Diffusion coefficient of an exclusion process with longer or concerted jumps

Each site of an infinite chain is empty (0) or holds a particle (1). Strings of adjacent sites change at these rates:
0100 ⇌ 0010: 2 both ways
0101 ⇌ 0011: 2 both ways
1100 ⇌ 1010: 2 both ways
1000 ⇌ 0001: 2 both ways
1100 ⇌ 0011: 1/2 both ways
In equilibrium the sites are independent, and 0, 1 have probabilities 2/3, 1/3. Particles are conserved, so there is no gap: if nothing else is conserved, hydrodynamics predicts that a wave of small wave number k relaxes at the rate Dk². Bound the Green–Kubo coefficient D.

Bounds are rounded outwards (lower ones down, upper ones up). Percentages come from the printed bounds, and the one after “at least” is rounded down.

The density is 1/3, and the particle number's variance per site is χ = 2/9. By the Varadhan–Spohn formula, Dχ is the infimum of ΣPc(d + δG)². The sum is over the forward moves, of probability P, rate c and particle displacement d, and δG is the change in any weighted count G of local patterns. G = 0 gives Dχ ≤ (8/81)(2) + (4/81)(2) + (4/81)(2) + (8/81)(2)(9) + (4/81)(1/2)(16) = 208/81, so D ≤ 104/9.

Upper bounds. Let N count a pattern, with * for any site. Scaling one count optimally removes b²/A, where b = ΣPc·d·δG and A = ΣPc·δG². For G = N(1*11) − N(11*1), the flux Pc, in units of 1/59049, splits by (d, δG) as (1, −1): 5760, (1, 0): 14544, (1, 1): 2880, (1, 2): 144, (3, −2): 64, (3, −1): 1472, (3, 0): 8592, (3, 1): 1472, (3, 2): 64, (4, −2): 72, (4, −1): 504, (4, 0): 882. The distinct gains from a pattern of up to 4 sites that contains no 0, alone or less its mirror image:
G | b | A | D ≤
N(1*11) | −32/729 | 884/6561 | 11.50
N(1*11) − N(11*1) | −64/729 | 1496/6561 | 11.41

Lower bounds. Take other reversible rates a, of either sign, on the same moves, such that forward minus backward rates in a window equal h(window less its last site) − h(window less its first). Then ΣPa·δG = 0 for every G, and Cauchy–Schwarz gives Dχ ≥ (ΣPad)²/Σ(Pa²/c).
With each rule padded to 4 sites, take a = 5 for 0100→0010, 1 for 0101→0011, 1 for 1100→1010, 11 for 1000→0001, 3 for 1100→0011. Then h = 11[**1] + 16[*1*] − 12[*11] + 11[1**] − 7[1*1] − 12[11*] + 8[111], where brackets test a pattern. So Dχ ≥ (40/9)²/(220/27), and D ≥ 120/11.
With each rule padded to 6 sites, take a = 7 for 001000→000100, 11 for 001001→000101, 11 for 101000→100100, 15 for 101001→100101, 4 for 001010→000110, 3 for 001011→000111, 5 for 101010→100110, 4 for 101011→100111, 4 for 011000→010100, 5 for 011001→010101, 3 for 111000→110100, 4 for 111001→110101, 24 for 010000→000010, 22 for 010001→000011, 22 for 110000→100010, 20 for 110001→100011, 6 for 011000→000110, 7 for 011001→000111, 7 for 111000→100110, 8 for 111001→100111. Then h = 24[***1*] − 2[***11] + 31[**1**] + 4[**1*1] − 23[**11*] − 2[**111] + 24[*1***] − 4[*1**1] − 17[*1*1*] + 7[*1*11] − 23[*11**] + 16[*111*] − 3[*1111] + 2[1***1] − 4[1**1*] + 4[1*1**] − 5[1*1*1] + 3[1*111] − 2[11***] + 7[11*1*] − 3[11*11] − 2[111**] + 3[111*1] − 3[1111*]. So Dχ ≥ (760/81)²/(8668/243), and D ≥ 11.10.

Optimizing over all patterns, or all such rates, within a window:
sites | independent choices of a | D ≥ | D ≤ | seconds
2 | – | – | 11.56 | <0.01
3 | – | – | 11.56 | <0.01
4 | 3 | 10.90 | 11.404 | 0.01
5 | – | – | 11.402 | 0.03
6 | 6 | 11.10 | 11.401 | 0.1
7 | – | – | 11.3973 | 0.4
8 | 18 | 11.353 | 11.3971 | 2
10 | 66 | 11.3887 | – | 1

So 11.3887 ≤ D ≤ 11.3971, a width of 0.074% of the upper bound. The uncorrelated estimate G = 0 is too high by at least 1.3%. With the same rates at other densities (a on 8 sites, G on 7):
density | bound from G = 0 | D ≥ | D ≤
1/19 | 18.55 | 18.53 | 18.55
1/7 | 16.17 | 16.09 | 16.12
3/5 | 6.080 | 5.865 | 5.889
9/11 | 2.447 | 2.362 | 2.368